Testing a local energy with a kink for a cubic-plus-quartic potential on the line

(a) A particle on the line has H = −d²/dx² + V with V = x⁴/4 + |x|³/4 (ħ²/2m = 1). E₀ is its lowest energy. It is claimed that ξ = exp(2|x| − 17x²/10 + |x|³/6) has Hξ/ξ ≥ C = −3/5 for x ≠ 0, and hence that E₀ ≥ C. Check the argument and its conclusion.
(b) As in (a), with V = 2x⁴ + |x|³/4, ξ = exp(2|x| − 13x²/5 + 7|x|³/15) and C = 6/5.
(c) As in (a), with V = 4x⁴ + |x|³/4, ξ = exp(2|x| − 3x² + 2|x|³/3) and C = 2.

Bounds are rounded outwards (lower ones down, upper ones up). Gaps and percentages come from the rounded numbers as printed.

(a) The ground state has no node, so work among even states. By symmetry all formulas are written for x > 0.

With W = −ξ′/ξ = −x²/2 + 17x/5 − 2 and U = V + W′ − W²,
  W′ = 17/5 − x and W² = x⁴/4 − 17x³/5 + 339x²/25 − 68x/5 + 4
  U = 73x³/20 − 339x²/25 + 63x/5 − 3/5
  U + 3/5 = 73x³/20 − 339x²/25 + 63x/5 = (73/20)x(x − 678/365)² + 54x/9125 ≥ 0
so the premise is right. But W jumps from 2 to −2 at the origin, which adds −4δ(x) to U. The argument proves only H + 4δ(x) ≥ −3/5.

For real W(x), integrating ‖ψ′ + Wψ‖² by parts gives H = A†A + U, with A = d/dx + W and U = V + W′ − W² (W(0) = 0 leaves no boundary term). As A†A ≥ 0, E₀ ≥ inf U, and a number lies under U if the difference can be written with no negative term. With W = ax, U = x⁴/4 + x³/4 − a²x² + a, and inf U is largest near a = 0.786. For W = 2x/3,
  W′ = 2/3 and W² = 4x²/9
  U = x⁴/4 + x³/4 − 4x²/9 + 2/3
  U − 47/81 = x⁴/4 + x³/4 − 4x²/9 + 7/81 = (x − 2/3)²(x²/4 + 7x/12 + 7/36) + x²/36 ≥ 0
so E₀ ≥ 47/81 > 0.580. That exceeds C, so the conclusion happens to be true.

Upper bound. The mean energy of any trial state is at least E₀. The state ψ = e^(−a²x²/2) has ⟨xⁿ⁺²⟩/⟨xⁿ⟩ = (n + 1)/(2a²) and ⟨x⟩ = 1/(√π·a), and kinetic energy a²/2. So ⟨H⟩ = a²/2 + 3/(16a⁴) + 1/(4√π·a³), which has a minimum near a = 1.03, and a = 1 gives E₀ ≤ 1/2 + 3/16 + 1/(4√π) = 11/16 + 1/(4√π) < 0.829.

So 0.580 ≤ E₀ ≤ 0.829, a gap of 31% of the zero-point energy. Numerically (uncertified) E₀ ≈ 0.8151. On the same scale the lower bound misses it by 29%, and the upper by 1.7%. C = −0.6 lies below the numerical E₀ by 174% of that scale.

(b) With W = −ξ′/ξ = −7x²/5 + 26x/5 − 2 and U = V + W′ − W²,
  W′ = 26/5 − 14x/5 and W² = 49x⁴/25 − 364x³/25 + 816x²/25 − 104x/5 + 4
  U = x⁴/25 + 1481x³/100 − 816x²/25 + 18x + 6/5
  U − 6/5 = x⁴/25 + 1481x³/100 − 816x²/25 + 18x = (9248/625)x(x − 75/68)² + x⁴/25 + 33x³/2500 ≥ 0
so the premise is right. But W jumps from 2 to −2 at the origin, which adds −4δ(x) to U. The argument proves only H + 4δ(x) ≥ 6/5.

With W = bx² + ax, U = (2 − b²)x⁴ + (1/4 − 2ab)x³ − a²x² + 2bx + a, and inf U is largest near a = 1.25 and b = 0.511. For W = x²/2 + 5x/4,
  W′ = x + 5/4 and W² = x⁴/4 + 5x³/4 + 25x²/16
  U = 7x⁴/4 − x³ − 25x²/16 + x + 5/4
  U − 5/4 = 7x⁴/4 − x³ − 25x²/16 + x = x(x − 3/4)²(7x/4 + 55/64) + (49/64)x(x − 23/28)² ≥ 0
so E₀ ≥ 5/4 = 1.25. That exceeds C, so the conclusion happens to be true.

Upper bound. The state ψ = e^(−a²x²/2) has ⟨xⁿ⁺²⟩/⟨xⁿ⟩ = (n + 1)/(2a²) and ⟨x⟩ = 1/(√π·a), and kinetic energy a²/2. So ⟨H⟩ = a²/2 + 3/(2a⁴) + 1/(4√π·a³), which has a minimum near a = 1.37, and a = 4/3 gives E₀ ≤ 8/9 + 243/512 + 27/(256√π) < 1.424.

So 1.250 ≤ E₀ ≤ 1.424, a gap of 12% of the zero-point energy. Numerically (uncertified) E₀ ≈ 1.3935. On the same scale the lower bound misses it by 10%, and the upper by 2.2%. C = 1.2 lies below the numerical E₀ by 14% of that scale.

(c) With W = −ξ′/ξ = −2x² + 6x − 2 and U = V + W′ − W²,
  W′ = 6 − 4x and W² = 4x⁴ − 24x³ + 44x² − 24x + 4
  U = 97x³/4 − 44x² + 20x + 2
  U − 2 = 97x³/4 − 44x² + 20x = (97/4)x(x − 88/97)² + 4x/97 ≥ 0
so the premise is right. But W jumps from 2 to −2 at the origin, which adds −4δ(x) to U. The argument proves only H + 4δ(x) ≥ 2.

The state ψ = e^(−a²x²/2) has ⟨xⁿ⁺²⟩/⟨xⁿ⟩ = (n + 1)/(2a²) and ⟨x⟩ = 1/(√π·a), and kinetic energy a²/2. So ⟨H⟩ = a²/2 + 3/a⁴ + 1/(4√π·a³), which has a minimum near a = 1.53, and a = 3/2 gives E₀ ≤ 9/8 + 16/27 + 2/(27√π) < 1.760. That is less than C, so the conclusion is false.

A valid lower bound. With W = bx² + ax, U = (4 − b²)x⁴ + (1/4 − 2ab)x³ − a²x² + 2bx + a, and inf U is largest near a = 1.54 and b = 0.716. For W = 5x²/8 + 25x/16,
  W′ = 5x/4 + 25/16 and W² = 25x⁴/64 + 125x³/64 + 625x²/256
  U = 231x⁴/64 − 109x³/64 − 625x²/256 + 5x/4 + 25/16
  U − 41/27 = (x − 2/3)²(231x²/64 + 199x/64 + 19/192) + x²/768 ≥ 0
so E₀ ≥ 41/27 > 1.518.

So 1.518 ≤ E₀ ≤ 1.760, a gap of 14% of the zero-point energy. Numerically (uncertified) E₀ ≈ 1.7243. On the same scale the lower bound misses it by 12%, and the upper by 2.1%. C = 2 lies above the numerical E₀ by 16% of that scale.